A renormalized lower bound for the spin-½ XXZ chain with a three-spin term

Each site n ∈ ℤ has a spin Sₙ of length ½ (ħ = 1), and

H = Σₙ [SˣₙSˣₙ₊₁ + SʸₙSʸₙ₊₁ + 0.5 (SᶻₙSᶻₙ₊₁ + SˣₙSᶻₙ₊₁Sˣₙ₊₂ + SʸₙSᶻₙ₊₁Sʸₙ₊₂)].

Bound the ground-state energy per site, e, by consistent marginals that a matrix-product tensor compresses.

Bounds are rounded outwards (lower ones down, upper ones up). Gaps come from the printed numbers.

Turning every second spin by π about z makes the summand −SˣₙSˣₙ₊₁ − SʸₙSʸₙ₊₁ + 0.5 (SᶻₙSᶻₙ₊₁ + SˣₙSᶻₙ₊₁Sˣₙ₊₂ + SʸₙSᶻₙ₊₁Sʸₙ₊₂), and all below is in that frame. Take the matrix-product state with A(↑) = [[−5, −3], [3, 0]] and A(↓) = [[6, −3], [3, 1]]. On the entries 11, 12, 22 of a symmetric M, its transfer map M → ΣAMAᵀ is [[61, −6, 18], [3, −12, −3], [18, 6, 1]], with leading eigenvalue 65.87. Contracting with the left and right fixed points [[0.781, −0.022], [−0.022, 0.219]] and [[0.781, 0.022], [0.022, 0.219]] (shown rounded) gives ⟨SˣₙSˣₙ₊₁⟩ = 0.1800, ⟨SʸₙSʸₙ₊₁⟩ = 0.1235, ⟨SᶻₙSᶻₙ₊₁⟩ = −0.1073, ⟨SˣₙSᶻₙ₊₁Sˣₙ₊₂⟩ = −0.0183 and ⟨SʸₙSᶻₙ₊₁Sʸₙ₊₂⟩ = −0.0056, so e ≤ −0.3691. Bond dimension χ = 48 gives e ≤ −0.3802. The best product state found has −0.2526, which puts the correlation energy at about 0.1276. Gaps to −0.3802, in brackets below, are fractions of that.

Minimizing the energy over density matrices of a window whose left and right marginals agree gives e ≥ −0.459 on 3 sites (62%), −0.422 on 4 (33%), −0.406 on 5 (20%), −0.397 on 6 (13%), −0.395 on 7 (12%) and −0.3896 on 8 (7.4%), the last in 23 s.

Beyond six sites, keep only ω = (1⊗W⊗1)ρ(1⊗W⊗1)ᵀ, of side 4χ², where W sends the inner spins to the product of their matrices: ↑↑ → [[16, 15], [−15, −9]], ↑↓ → [[−39, 12], [18, −9]], ↓↑ → [[−39, −18], [−12, −9]], ↓↓ → [[27, −21], [21, −8]], and so on. If R and L multiply in one more spin's matrix on the right and on the left, the next length's ω′ ⪰ 0 has tr_right ω′ = (1⊗R)ω(1⊗R)ᵀ and tr_left ω′ = (L⊗1)ω(L⊗1)ᵀ. The state is also averaged over the rotation by π about z, which the six-site ρ must respect. The true state meets all these conditions whatever the tensor, so each entry below is a lower bound on e. A column ends when it stalls, closes the gap or reaches a preset length.

sites | side of ρ | the tensor above | a χ = 3 tensor with energy −0.3761 | a χ = 4 tensor with energy −0.3788
8 | 256 | −0.3902 (7.8%), 0.09 s | −0.3896 (7.4%), 0.3 s | −0.3896 (7.4%), 4 s
12 | 4096 | −0.3879 (6.0%), 0.2 s | −0.3850 (3.8%), 1 s | −0.3847 (3.5%), 14 s
16 | 65536 | −0.3876 (5.8%), 0.2 s | −0.3837 (2.7%), 1 s | −0.3830 (2.2%), 26 s
24 | 2²⁴ | −0.3876 (5.8%), 0.7 s | −0.3830 (2.2%), 4 s | −0.3819 (1.3%), 50 s
32 | 2³² | not run | −0.3829 (2.1%), 6 s | not run

Compression leaves a gap of 0.0017 at best in this table, 5.5 times smaller than the 0.0094 of eight full sites. A random χ = 2 tensor gives −0.391 (8.5%) on 12 sites. Altogether −0.3819 ≤ e ≤ −0.3802. The lower bound comes from the table's entry for 24 sites and χ = 4, and the upper from the state with χ = 48, by separate certificates that are not printed.

uncertified mean, in the turned frame | optimum on 24 sites, χ = 4 | a trial state of large χ
SˣₙSˣₙ₊₁ | 0.1560 | 0.1553
SʸₙSʸₙ₊₁ | 0.1557 | 0.1551
SᶻₙSᶻₙ₊₁ | −0.1196 | −0.1189
SˣₙSᶻₙ₊₁Sˣₙ₊₂ | −0.0105 | −0.0105
SʸₙSᶻₙ₊₁Sʸₙ₊₂ | −0.0104 | −0.0104